Handy–Bessis bounds for the well 0.25x⁴ + 0.5x³

A particle on the whole line has H = p² + V, with V = 0.25x⁴ + 0.5x³ and ħ = 2m = 1. Bound the lowest level, E₀.

Bounds, including derived ones, are rounded outwards (lower ones down, upper ones up). Widths come from the printed numbers.

The lowest state has no node, so μₜ = ∫xᵗψ dx are the moments of a positive measure. For a test function h, (H − E)h = R with
  R = −h″ + (0.25x⁴ + 0.5x³ − E)h.
At E = E₀, ∫Rψ dx = 0. Taking h = xᵗ gives
  0.25μₜ₊₄ + 0.5μₜ₊₃ − Eμₜ − t(t − 1)μₜ₋₂ = 0
With μ₀ = 1, in terms of E, μ₁, μ₂ and μ₃,
  μ₄ = 4E − 2μ₃
  μ₅ = −8E + 4Eμ₁ + 4μ₃
  μ₆ = 8 + 16E − 8Eμ₁ + 4Eμ₂ − 8μ₃
  μ₇ = −16 − 32E + 24μ₁ + 16Eμ₁ − 8Eμ₂ + 16μ₃ + 4Eμ₃

Their Hankel matrix must be positive. For instance,
  μ₂μ₄ − μ₃² = 4Eμ₂ − 2μ₂μ₃ − μ₃² ≥ 0
  μ₄μ₆ − μ₅² = 32E + 32E²μ₁ + 16E²μ₂ − 16μ₃ − 16E²μ₁² − 16Eμ₁μ₃ − 8Eμ₂μ₃ ≥ 0
Where that fails, some h has R > 0, which the integral above forbids at E₀. At E = −0.1,
  h = x⁴ + 4x³ − 10x² − 20x + 87
  h″ = 12x² + 24x − 20
  R = 0.25x⁸ + 1.5x⁷ − 0.5x⁶ − 10x⁵ + 11.85x⁴ + 43.9x³ − 13x² − 26x + 28.7
R is positive, with minimum 1.2 at x ≈ −1.52. As h > 0 too, the local energy E + R/h exceeds E, and E₀ > −0.1 (Barta).
At E = 0.7,
  h = x⁶ + 4x⁵ − 20x⁴ − 60x³ + 200x² + 300x − 650
  h″ = 30x⁴ + 80x³ − 240x² − 360x + 400
  R = 0.25x¹⁰ + 1.5x⁹ − 3x⁸ − 25x⁷ + 19.3x⁶ + 172.2x⁵ − 28.5x⁴ − 363x³ + 100x² + 150x + 55
R is positive, with minimum 28 at x ≈ −0.302. Here h changes sign at x ≈ −2.97 and 1.53. Kept only where h < 0, so that hR < 0, the test function is a trial state of energy below E, so E₀ < 0.7.
The table has the best bounds found as more moments are used, each with an exactly checked h. Diagonalization guides the search for E. The interval's width is relative to the first excitation energy, E₁ − E₀ ≈ 1.43.

moments up to | matrix size | E₀ | width | seconds
x⁴ | 3 | ≥ −0.43 | — | 0.02
x⁶ | 4 | ≥ −0.43 | — | 0.02
x⁸ | 5 | ≥ 0.04 | — | 0.02
x¹⁰ | 6 | [0.17, 0.58] | 0.29 | 0.03
x¹² | 7 | [0.17, 0.45] | 0.20 | 0.03
x¹⁴ | 8 | [0.327, 0.45] | 0.086 | 0.04
x¹⁶ | 9 | [0.331, 0.363] | 0.022 | 0.04
x²⁰ | 11 | [0.3496, 0.3565] | 0.0048 | 0.06
x²⁴ | 13 | [0.35149, 0.3523] | 5.7×10⁻⁴ | 0.1
x²⁸ | 15 | [0.35161, 0.351742] | 9.2×10⁻⁵ | 0.2
x³² | 17 | [0.351690, 0.3517060] | 1.1×10⁻⁵ | 0.2
x⁴⁰ | 21 | [0.35170233, 0.35170261] | 2.0×10⁻⁷ | 0.4

Any positive factor may multiply both the measure and the test function, which changes the recursion. With moments up to x¹⁴, and factors scaled to the diagonalized state's size:

factor | E₀ | width
exp(−0.1x²) | [0.328, 0.373] | 0.031
exp(−0.2x²) | [0.330, 0.362] | 0.022
exp(−0.5x²) | [0.345, 0.360] | 0.010

With the factor exp(−0.5x²),
  R = −h″ + 2xh′ + (0.25x⁴ + 0.5x³ − x² + 1 − E)h
  0.25μₜ₊₄ + 0.5μₜ₊₃ − μₜ₊₂ + [(2t + 1) − E]μₜ − t(t − 1)μₜ₋₂ = 0
At E = 0.2,
  h = x⁴ − 3x³ + 5x² − 5x + 15
  h′ = 4x³ − 9x² + 10x − 5
  h″ = 12x² − 18x + 10
  R = 0.25x⁸ − 0.25x⁷ − 1.25x⁶ + 4.25x⁵ + 5.05x⁴ − 7.9x³ − 3x² + 4x + 2
R is positive, with minimum 0.40 at x ≈ −0.503. Also h > 0, so E₀ > 0.2.
At E = 0.363,
  h = x⁸ − 3x⁷ − 4x⁶ + 19x⁵ − 40x⁴ + 190x³ − 330x² + 440x − 1023
  h′ = 8x⁷ − 21x⁶ − 24x⁵ + 95x⁴ − 160x³ + 570x² − 660x + 440
  h″ = 56x⁶ − 126x⁵ − 120x⁴ + 380x³ − 480x² + 1140x − 660
  R = 0.25x¹² − 0.25x¹¹ − 3.5x¹⁰ + 5.75x⁹ + 20.137x⁸ − 35.411x⁷ − 54.048x⁶ + 83.103x⁵ + 68.77x⁴ − 70.47x³ − 27.21x² + 20.28x + 8.349
R is positive, with minimum 1.1 at x ≈ −0.428. Here h changes sign at x ≈ −3.41 and 2.51, so E₀ < 0.363.

moments up to | E₀ with this factor | width | seconds
x⁴ | ≥ −3.41 | — | 0.03
x⁶ | [−0.44, 1.18] | 1.1 | 0.03
x⁸ | [0.25, 0.70] | 0.31 | 0.04
x¹⁰ | [0.28, 0.45] | 0.12 | 0.04
x¹² | [0.313, 0.360] | 0.033 | 0.05
x¹⁴ | [0.345, 0.360] | 0.010 | 0.05
x¹⁶ | [0.3507, 0.3549] | 0.0029 | 0.06
x²⁰ | [0.35150, 0.35182] | 2.2×10⁻⁴ | 0.09
x²⁴ | [0.351690, 0.351712] | 1.5×10⁻⁵ | 0.1
x²⁸ | [0.35170205, 0.3517037] | 1.2×10⁻⁶ | 0.2
x³² | [0.35170228, 0.35170242] | 9.8×10⁻⁸ | 0.2

Together, these bounds put E₀ in [0.35170233, 0.35170242].

Perturbation theory about the oscillator x², whose lowest state is exp(−0.5x²), multiplies that state by 1 + h₁ + h₂ + …, with
  h₁ = (−24x + 15x² − 8x³ − 3x⁴)/96
  h₂ = (−5760x + 8820x² − 3120x³ + 3315x⁴ + 96x⁵ − 10x⁶ + 240x⁷ + 45x⁸)/92160
Its partial sums, of the terms as rounded, compare with the best bounds on E₀ as follows.

order | energy term | sum | (sum − nearer bound)/(E₁ − E₀)
0 and 1 | 0.6875 | 0.6875 | 0.23
2 | −49/256 ≈ −0.1914 | 0.4961 | 0.10
3 | −35/4096 ≈ −0.0085 | 0.4876 | 0.095
4 | ≈ −0.1851 | 0.3025 | −0.034
5 | ≈ 0.2969 | 0.5994 | 0.17
6 | ≈ −0.9357 | −0.3363 | −0.48

Let E* be the lowest level for V = 0.25x⁴ + 0.25x³. With test functions exp(−0.5x²) h,
  R = −h″ + 2xh′ + (0.25x⁴ + 0.25x³ − x² + 1 − E)h
  0.25μₜ₊₄ + 0.25μₜ₊₃ − μₜ₊₂ + [(2t + 1) − E]μₜ − t(t − 1)μₜ₋₂ = 0
  μ₄ = −4 + 4E + 4μ₂ − μ₃
  μ₅ = 4 − 4E − 12μ₁ + 4Eμ₁ − 4μ₂ + 5μ₃
  μ₆ = −12 + 20E + 12μ₁ − 4Eμ₁ + 4Eμ₂ − 9μ₃
At E = 0.5,
  h = x⁴ − 10x³ + 40x² − 26x + 170
  h′ = 4x³ − 30x² + 80x − 26
  h″ = 12x² − 60x + 80
  R = 0.25x⁸ − 2.25x⁷ + 6.5x⁶ + 13.5x⁵ + 4.5x⁴ + 3.5x³ − 2x² − 5x + 5
R is positive, with minimum 3.1 at x ≈ 0.443. Also h > 0, so E* > 0.5.
At E = 0.64,
  h = x⁶ − 3x⁵ + 10x⁴ + 40x³ − 100x² + 90x − 526
  h′ = 6x⁵ − 15x⁴ + 40x³ + 120x² − 200x + 90
  h″ = 30x⁴ − 60x³ + 120x² + 240x − 200
  R = 0.25x¹⁰ − 0.5x⁹ + 0.75x⁸ + 15.5x⁷ − 12.64x⁶ − 73.58x⁵ + 44.6x⁴ + 92.9x³ − 30x² − 27.6x + 10.64
R is positive, with minimum 1.0 at x ≈ 0.434. Here h changes sign at x ≈ −3.21 and 2.46, so E* < 0.64.
Moments up to x³² put E* in [0.60956612, 0.60956616], and E* − E₀ in [0.25786370, 0.25786383].